Testing a bound from the variance for a cubic-plus-quartic potential on the half-line

(a) A particle on the half-line x > 0, with ψ(0) = 0, has H = −d²/dx² + V with V = x⁴/4 + x³/2 (ħ²/2m = 1). E₀ is its lowest energy. Writing ψ = xf(x) makes f a radial function in 3 dimensions, with ∇²f = f″ + 2f′/x and weight x². The state f = φ = e^(−3x/2) has mean energy η and variance σ². Let C = η − σ. Prove or refute the claim E₀ ≥ C.
(b) A particle on the half-line x > 0, with ψ(0) = 0, has H = −d²/dx² + V with V = x⁴/2 + x³/2 (ħ²/2m = 1). The state f = φ = e^(−2x) has mean energy η and variance σ². The rest is as in (a).
(c) A particle on the half-line x > 0, with ψ(0) = 0, has H = −d²/dx² + V with V = 9x⁴ + x³/2 (ħ²/2m = 1). The state f = φ = e^(−3x) has mean energy η and variance σ². The rest is as in (a).

Bounds are rounded outwards (lower ones down, upper ones up), energy variances are rounded up, and in the proof C is rounded towards E₀. Gaps and percentages come from the rounded numbers as printed.

(a) For f = φ = e^(−3x/2), (H + 9/4)f = (x⁴/4 + x³/2 + 3/x)φ. Averaging over the normalized φ², ⟨xⁿ⁺¹⟩/⟨xⁿ⟩ = (n + 3)/3, so ⟨1/x²⟩ = 9/2, ⟨1/x⟩ = 3/2, ⟨x²⟩ = 4/3, ⟨x³⟩ = 20/9, ⟨x⁴⟩ = 40/9, ⟨x⁶⟩ = 2240/81, ⟨x⁷⟩ = 2240/27 and ⟨x⁸⟩ = 22400/81. Then
  (f, (H + 9/4)f) = ⟨x⁴/4 + x³/2 + 3/x⟩ = 10/9 + 10/9 + 9/2 = 121/18
  ‖(H + 9/4)f‖² = ⟨x⁸/16 + x⁷/4 + x⁶/4 + 3x³/2 + 3x² + 9/x²⟩ = 1400/81 + 560/27 + 560/81 + 10/3 + 4 + 81/2 = 15029/162
so η = −9/4 + 121/18 = 161/36 and σ² = 15029/162 − (121/18)² = 571/12. So C = 161/36 − √(571/12) = 161/36 − √1713/6 < −2.425. Some point of the spectrum lies within σ of η, but it need not be the lowest.

For real W(x), integrating ‖f′ + Wf‖² by parts gives H = A†A + U, with A = d/dx + W and U = V + div W − W², where div W = W′ + 2W/x (it is enough to treat f that vanish near x = 0). As A†A ≥ 0, E₀ ≥ inf U, and a number lies under U if the difference can be written with no negative term. With W = ax, U = x⁴/4 + x³/2 − a²x² + 3a, and inf U is largest near a = 1.21. For W = 4x/3,
  div W = 4 and W² = 16x²/9
  U = x⁴/4 + x³/2 − 16x²/9 + 4
  U − 11/4 = x⁴/4 + x³/2 − 16x²/9 + 5/4 = x(x − 4/3)²(x/4 + 7/6) + (8/9)(x − 7/6)² + 13/324 ≥ 0
so E₀ ≥ 11/4 = 2.75. That exceeds C, so the claim is true here.

Upper bound. The mean energy of any trial state is at least E₀. The state f = e^(−a²x²/2) has ⟨xⁿ⁺²⟩/⟨xⁿ⟩ = (n + 3)/(2a²) and ⟨x⟩ = 2/(√π·a), and kinetic energy 3a²/2. So ⟨H⟩ = 3a²/2 + 15/(16a⁴) + 2/(√π·a³), which has a minimum near a = 1.17, and a = 6/5 gives E₀ ≤ 54/25 + 3125/6912 + 125/(108√π) < 3.266.

So 2.750 ≤ E₀ ≤ 3.266, a gap of 16% of the zero-point energy. Numerically (uncertified) E₀ ≈ 3.2354. On the same scale the lower bound misses it by 15%, and the upper by 0.95%. C ≈ −2.4258 lies below the numerical E₀ by 175% of that scale. The next level is near 9.39, against η ≈ 4.47.

(b) For f = φ = e^(−2x), (H + 4)f = (x⁴/2 + x³/2 + 4/x)φ. Averaging over the normalized φ², ⟨xⁿ⁺¹⟩/⟨xⁿ⟩ = (n + 3)/4, so ⟨1/x²⟩ = 8, ⟨1/x⟩ = 2, ⟨x²⟩ = 3/4, ⟨x³⟩ = 15/16, ⟨x⁴⟩ = 45/32, ⟨x⁶⟩ = 315/64, ⟨x⁷⟩ = 2835/256 and ⟨x⁸⟩ = 14175/512. Then
  (f, (H + 4)f) = ⟨x⁴/2 + x³/2 + 4/x⟩ = 45/64 + 15/32 + 8 = 587/64
  ‖(H + 4)f‖² = ⟨x⁸/4 + x⁷/2 + x⁶/4 + 4x³ + 4x² + 16/x²⟩ = 14175/2048 + 2835/512 + 315/256 + 15/4 + 3 + 128 = 304003/2048
so η = −4 + 587/64 = 331/64 and σ² = 304003/2048 − (587/64)² < 64.4. Exactly, σ² = 263437/4096, so C = 331/64 − √(263437/4096) < −2.84.

With W = ax, U = x⁴/2 + x³/2 − a²x² + 3a, and inf U is largest near a = 1.37. For W = 3x/2,
  div W = 9/2 and W² = 9x²/4
  U = x⁴/2 + x³/2 − 9x²/4 + 9/2
  U − 25/8 = x⁴/2 + x³/2 − 9x²/4 + 11/8 = (x − 7/6)²(x²/2 + 5x/3 + 727/765) + (49/6120)(x − 67/21)² ≥ 0
so E₀ ≥ 25/8 > 3.12. That exceeds C, so the claim is true here.

Upper bound. The state f = e^(−a²x²/2) has ⟨xⁿ⁺²⟩/⟨xⁿ⟩ = (n + 3)/(2a²) and ⟨x⟩ = 2/(√π·a), and kinetic energy 3a²/2. So ⟨H⟩ = 3a²/2 + 15/(8a⁴) + 2/(√π·a³), which has a minimum near a = 1.26, and a = 5/4 gives E₀ ≤ 75/32 + 96/125 + 128/(125√π) < 3.69.

So 3.12 ≤ E₀ ≤ 3.69, a gap of 16% of the zero-point energy. Numerically (uncertified) E₀ ≈ 3.658. On the same scale the lower bound misses it by 15%, and the upper by 0.87%. C ≈ −2.848 lies below the numerical E₀ by 178% of that scale. The next level is near 10.8, against η ≈ 5.17.

(c) For f = φ = e^(−3x), (H + 9)f = (9x⁴ + x³/2 + 6/x)φ. Averaging over the normalized φ², ⟨xⁿ⁺¹⟩/⟨xⁿ⟩ = (n + 3)/6, so ⟨1/x²⟩ = 18, ⟨1/x⟩ = 3, ⟨x²⟩ = 1/3, ⟨x³⟩ = 5/18, ⟨x⁴⟩ = 5/18, ⟨x⁶⟩ = 35/81, ⟨x⁷⟩ = 35/54 and ⟨x⁸⟩ = 175/162. Then
  (f, (H + 9)f) = ⟨9x⁴ + x³/2 + 6/x⟩ = 5/2 + 5/36 + 18 = 743/36
  ‖(H + 9)f‖² = ⟨81x⁸ + 9x⁷ + x⁶/4 + 108x³ + 6x² + 36/x²⟩ = 175/2 + 35/6 + 35/324 + 30 + 2 + 648 = 250595/324
so η = −9 + 743/36 = 419/36 and σ² = 250595/324 − (743/36)² < 348. Exactly, σ² = 450331/1296, so C = 419/36 − √(450331/1296) < −7.00.

With W = ax, U = 9x⁴ + x³/2 − a²x² + 3a, and inf U is largest near a = 3.06. For W = 3x,
  div W = 9 and W² = 9x²
  U = 9x⁴ + x³/2 − 9x² + 9
  U − 34/5 = 9x⁴ + x³/2 − 9x² + 11/5 = (x − 2/3)²(9x² + 25x/2 + 8/3) + (x − 1)² + 2/135 ≥ 0
so E₀ ≥ 34/5 = 6.8. That exceeds C, so the claim is true here.

Upper bound. The state f = e^(−a²x²/2) has ⟨xⁿ⁺²⟩/⟨xⁿ⟩ = (n + 3)/(2a²) and ⟨x⟩ = 2/(√π·a), and kinetic energy 3a²/2. So ⟨H⟩ = 3a²/2 + 135/(4a⁴) + 2/(√π·a³), which has a minimum near a = 1.90, and a = 15/8 gives E₀ ≤ 675/128 + 1024/375 + 1024/(3375√π) < 8.18.

So 6.80 ≤ E₀ ≤ 8.18, a gap of 17% of the zero-point energy. Numerically (uncertified) E₀ ≈ 8.072. On the same scale the lower bound misses it by 16%, and the upper by 1.3%. C ≈ −7.002 lies below the numerical E₀ by 187% of that scale. The next level is near 24.6, against η ≈ 11.6.